The electron repulsion of cyanate from energy bounds alone

Cyanate, NCO⁻, is linear, in the order N–C–O along z. It has N–C = 1.19 Å and C–O = 1.23 Å. Ĥ is the Coulomb Hamiltonian of 10 electrons (12 more are frozen) in 8 orbitals: 1π⁴ 7σ² 2π⁴ of Hartree–Fock (RHF) in aug-cc-pVDZ, and the span of their 3 most occupied MP2 natural virtuals. Its rounded integrals define a finite-basis problem, not the continuum one. Energies are in mEh, with totals counted from E(RHF) = −167.236 Eh. The Fock levels are 1π −358 (54% on O), 7σ −314 (88% on N), 2π −159 (57% on N), 3π 634 (53% on C) and 8σ 1061. Percentages are uncertified weights of orbitals on atoms and, below, of vectors in excitations i → a of the RHF determinant (only the largest are listed).

ψ is the lowest of 326 ¹A₁ states (in C₂v), and A is the electron repulsion, Σ1/r_ij over pairs of the 10 active electrons (in Eh). Operators are projected on these states. Enclose ⟨A⟩ in ψ from the concavity of the lowest energy of Ĥ + λA, using a sharp floor under the second level and these trial states, found anew at each λ in fixed orbitals: Ritz vectors in the Hartree–Fock determinant's Krylov spaces. Bounds are rounded outwards. Widths are taken from the printed bounds; other table entries, intermediate steps and diagnostics use unrounded values.

As exceptions, the worked example's bounds on ⟨A⟩, its δ, each λ* and ratios quoted in the text come from the printed numbers. The Ritz bound U is rounded up, and Temple's L down.

The RHF value is 17.3. A's spectrum lies between A₋ = 16.5 and A₊ = 22.79. With ψ as a trial state, the lowest ¹A₁ level of Ĥ + λ(A − 17.32) obeys E₀(λ) ≤ E₀(0) + λ(⟨A⟩ − 17.32). So ⟨A⟩ is enclosed by a Ritz bound U ≥ E₀(0) and Temple's L = E − σ²/(β − E) ≤ E₀(±λ), where E and σ are a trial state's mean energy and spread. β is the second level (at λ = 0, 95% 2π → 3π) rounded down, and is proved by an untimed Cholesky factorization after lifting the lowest state. λ is in mEh per Eh.

Krylov 4 (4 functions) has U = −97.44. At λ = 100, L = −115.684 − 53.854²/(329 + 115.684) ≈ −122.21, so ⟨A⟩ ≥ 17.32 + (−122.21 + 97.44)/100 ≈ 17.07. At λ = −100, L = −84.878 − 34.067²/(311 + 84.878) ≈ −87.81, so ⟨A⟩ ≤ 17.32 + (−97.44 + 87.81)/100 ≈ 17.23.
λ | E | σ | β | L | ⟨A⟩
−500 | −110.45 | 33.8 | 187 | −114.29 | ≤ 17.36
−200 | −78.79 | 29.6 | 292 | −81.17 | ≤ 17.24
−100 | −84.88 | 34.1 | 311 | −87.81 | ≤ 17.23
−50 | −90.40 | 37.6 | 318 | −93.87 | ≤ 17.25
−20 | −94.45 | 40.2 | 321 | −98.35 | ≤ 17.37
0 | −97.44 | 42.1 | 323 | −101.67 | –
20 | −100.66 | 44.2 | 325 | −105.25 | ≥ 16.92
50 | −105.90 | 47.6 | 327 | −111.13 | ≥ 17.04
100 | −115.68 | 53.9 | 329 | −122.21 | ≥ 17.07
200 | −138.94 | 68.7 | 330 | −149.00 | ≥ 17.06
500 | −233.40 | 126 | 306 | −262.86 | ≥ 16.98

Summed over excited states, the uncertified curvature −E₀″(0) is χ = 2×0.109²/646 (79% 2π → 3π) + 2×0.132²/733 (71% 1π → 3π) + 2×0.484²/1135 (71% 7σ → 8σ) + 2×0.123²/1238 (50% 2π² → 3π²) + … ≈ 0.000584. If the uncertainty δ = U − L(0) = 4.23 and χ stayed constant, ±λ would give a width of 2δ/λ + χλ, which is least, 0.14, at λ* = √(8.46/0.000584) ≈ 120. Of the actual 0.16, rounding aside, about 51% comes from the errors of L, 39% from curvature and the rest from the error of U. Upper bounds E cannot replace L: doing so at λ = ±5 would claim [17.1633, 17.1662], and miss the true 17.1614.

For each trial space, trying round λ in a range set by λ*, the excitation gap and A's spread, and with the width in units of 0.155, the distance from RHF's 17.316 to the uncertified true 17.161:
trial | dimension | ms each | δ | λ* | best λ tried | lower | upper | width
RHF | 1 | <0.1 | 560 | 1400 | ±500 | A₋ | 18.9 | 15
Krylov 2 | 2 | 0.2 | 61 | 460 | 500, −200 | 16.69 | 17.51 | 5.3
Krylov 4 | 4 | 0.3 | 4.2 | 120 | ±100 | 17.07 | 17.23 | 1.0
Krylov 6 | 6 | 0.4 | 0.38 | 36 | ±50 | 17.138 | 17.183 | 0.29
Krylov 8 | 8 | 0.5 | 0.040 | 12 | ±10 | 17.154 | 17.169 | 0.097
Krylov 12 | 12 | 0.7 | 0.00010 | 0.59 | ±0.5 | 17.16105 | 17.16177 | 0.0046

From Krylov 4 to Krylov 12, δ shrinks 42000-fold and the width 220-fold. The RHF value, 17.316408, is first excluded by Krylov 4, and Krylov 12 proves that correlation in this space lowers ⟨A⟩ by 0.15463 to 0.15536 Eh.

Varying C–O, with new orbitals but λ kept near its best value above, Krylov 12 gives:
C–O | RHF value | β − U | δ | λ | lower | upper
1.10 Å | 17.67 | 446 | 4.9×10⁻⁵ | ±0.5 | 17.52395 | 17.52448
1.23 Å | 17.32 | 421 | 0.00010 | ±0.5 | 17.16105 | 17.16177
1.40 Å | 17.01 | 407 | 0.00045 | ±1 | 16.8518 | 16.8533
1.70 Å | 16.75 | 371 | 0.00087 | ±2 | 16.5583 | 16.5609
2.00 Å | 16.16 | 315 | 0.010 | ±2 | 16.020 | 16.033

So ⟨A⟩ falls at each step from 1.10 Å to 2.00 Å.